21 free fermions in a polyomino of 13 squares

· · A B C D
E F G H · ·
I J K L M ·

A to M are unit squares. Spinless fermions fill the lowest 21 levels λₙ of the continuum −∇² in their union, which has hard walls. Bound each level and the total energy. Which level is sin πx sin πy?

Bounds are rounded outwards (lower ones down, upper ones up). Gaps and percentages come from the printed bounds.

With area 13, the Li–Yau bound on the sum is 2π×21²/13 ≥ 213.1. Cutting the region into rectangles, and freeing each side that isn't entirely wall, lowers every level. A rectangle's levels are π² times the sum of (half-waves/length)² along x and y:

piece | size | hard on | levels/π²
ABGHKL | 2×3 | bottom, top | 0 + (1/3)² = 1/9; (1/2)² + (1/3)² = 13/36; 0 + (2/3)² = 4/9; (1/2)² + (2/3)² = 25/36; 0 + 1 = 1; 1 + (1/3)² = 10/9; (1/2)² + 1 = 5/4; 1 + (2/3)² = 13/9; 0 + (4/3)² = 16/9; 1 + 1 = 2; (1/2)² + (4/3)² = 73/36; (3/2)² + (1/3)² = 85/36; too high: (3/2)² + (2/3)² = 97/36
CD | 2×1 | right, bottom, top | (1/4)² + 1 = 17/16; (3/4)² + 1 = 25/16; too high: (5/4)² + 1 = 41/16
EFIJ | 2×2 | left, bottom, top | (1/4)² + (1/2)² = 5/16; (3/4)² + (1/2)² = 13/16; (1/4)² + 1 = 17/16; (3/4)² + 1 = 25/16; (5/4)² + (1/2)² = 29/16; (1/4)² + (3/2)² = 37/16; too high: (5/4)² + 1 = 41/16
M | 1×1 | right, bottom, top | (1/2)² + 1 = 5/4; too high: (3/2)² + 1 = 13/4

Hard partitions raise every level:

piece | size | levels/π²
ABCD | 4×1 | (1/4)² + 1 = 17/16; (1/2)² + 1 = 5/4; (3/4)² + 1 = 25/16; 1 + 1 = 2; (5/4)² + 1 = 41/16; (3/2)² + 1 = 13/4; too high: (1/4)² + 2² = 65/16
EFGHIJKL | 4×2 | (1/4)² + (1/2)² = 5/16; (1/2)² + (1/2)² = 1/2; (3/4)² + (1/2)² = 13/16; (1/4)² + 1 = 17/16; (1/2)² + 1 = 5/4; 1 + (1/2)² = 5/4; (3/4)² + 1 = 25/16; (5/4)² + (1/2)² = 29/16; 1 + 1 = 2; (1/4)² + (3/2)² = 37/16; (1/2)² + (3/2)² = 5/2; (3/2)² + (1/2)² = 5/2; (5/4)² + 1 = 41/16; (3/4)² + (3/2)² = 45/16; 1 + (3/2)² = 13/4; (3/2)² + 1 = 13/4; too high: (7/4)² + (1/2)² = 53/16
M | 1×1 | 1 + 1 = 2; too high: 1 + 2² = 5

Crouzeix–Raviart levels μₙ on triangles of diameter at most h give 1/λₙ ≤ 1/μₙ + (0.1893h)² (Liu). This proves λ₂₅ ≥ 31.7, which lets the Lehmann–Goerisch method turn 24 piecewise polynomial Ritz functions into lower bounds. Level by level, there are four lower bounds and two upper ones:

n | ≥ cut | ≥ enclosing 6×3 box | ≥ Liu | ≥ Lehmann | ≤ Ritz | ≤ partitioned
1 | 1.09 | 1.37 | 2.47 | 2.48749 | 2.48750 | 3.09
2 | 3.08 | 2.19 | 4.17 | 4.18100 | 4.18101 | 4.94
3 | 3.56 | 3.56 | 6.05 | 6.08101 | 6.08102 | 8.02
4 | 4.38 | 4.66 | 7.38 | 7.42741 | 7.42744 | 10.49
5 | 6.85 | 5.48 | 9.54 | 9.61168 | 9.61170 | 10.49
6 | 8.01 | 5.48 | 10.95 | 11.02693 | 11.02695 | 12.34
7 | 9.86 | 6.85 | 11.26 | 11.33116 | 11.33118 | 12.34
8 | 10.48 | 7.95 | 11.79 | 11.86350 | 11.86351 | 12.34
9 | 10.48 | 8.77 | 12.43 | 12.49976 | 12.49978 | 15.43
10 | 10.96 | 10.14 | 14.13 | 14.22884 | 14.22886 | 15.43
11 | 12.33 | 10.96 | 15.23 | 15.32739 | 15.32741 | 17.89
12 | 12.33 | 10.96 | 17.14 | 17.25668 | 17.25670 | 19.74
13 | 14.25 | 11.24 | 17.86 | 18.01267 | 18.01270 | 19.74
14 | 15.42 | 12.33 | 19.34 | 19.53335 | 19.53340 | 19.74
15 | 15.42 | 14.25 | 19.60 | 19.73920 | 19.73921 | 22.83
16 | 17.54 | 14.25 | 21.79 | 22.03729 | 22.03740 | 24.68
17 | 17.88 | 14.53 | 23.31 | 23.57313 | 23.57323 | 24.68
18 | 19.73 | 16.72 | 23.44 | 23.67715 | 23.67735 | 25.30
19 | 20.01 | 17.82 | 23.96 | 24.19430 | 24.19452 | 25.30
20 | 22.82 | 17.82 | 25.67 | 25.95876 | 25.95915 | 27.76
21 | 23.30 | 18.64 | 28.07 | 28.39365 | 28.39474 | 32.08

Below, bracketing sums the cut and partitioned columns, and the finer Liu row and the last row sum theirs. The other rows are separate runs. Rows with a polynomial degree use Lehmann–Goerisch and Ritz, on meshes that are plain or graded towards the re-entrant corners. Liu's totals are compared with the last upper bound.

method | size | total ≥ | total ≤ | gap/upper | time
bracketing | 4 and 3 pieces | 259 | 365 | 29% | –
Liu, h = 0.35 | 584 edges | 291.3 | – | 11% | 90 ms
Liu, h = 0.088 | 9824 edges | 325.5 | – | 0.90% | 1.5 s
degree 2 | 169 functions | no bound, as Ritz value 24 is 32.67 | 341.3 | – | 20 ms
degree 3 | 409 functions | 325.0 | 329.2 | 1.3% | 50 ms
degree 3, graded | 715 functions | 326.5 | 328.9 | 0.73% | 80 ms
degree 5, graded | 2941 functions | 328.4423 | 328.4448 | 0.00076% | 0.3 s

The function sin πx sin πy vanishes on every grid line, so 2π² = 19.739… is an exact level. Only the enclosure of λ₁₅ contains it, so it is that level, and simple. It has 13 nodal domains, where Courant's theorem allows 15.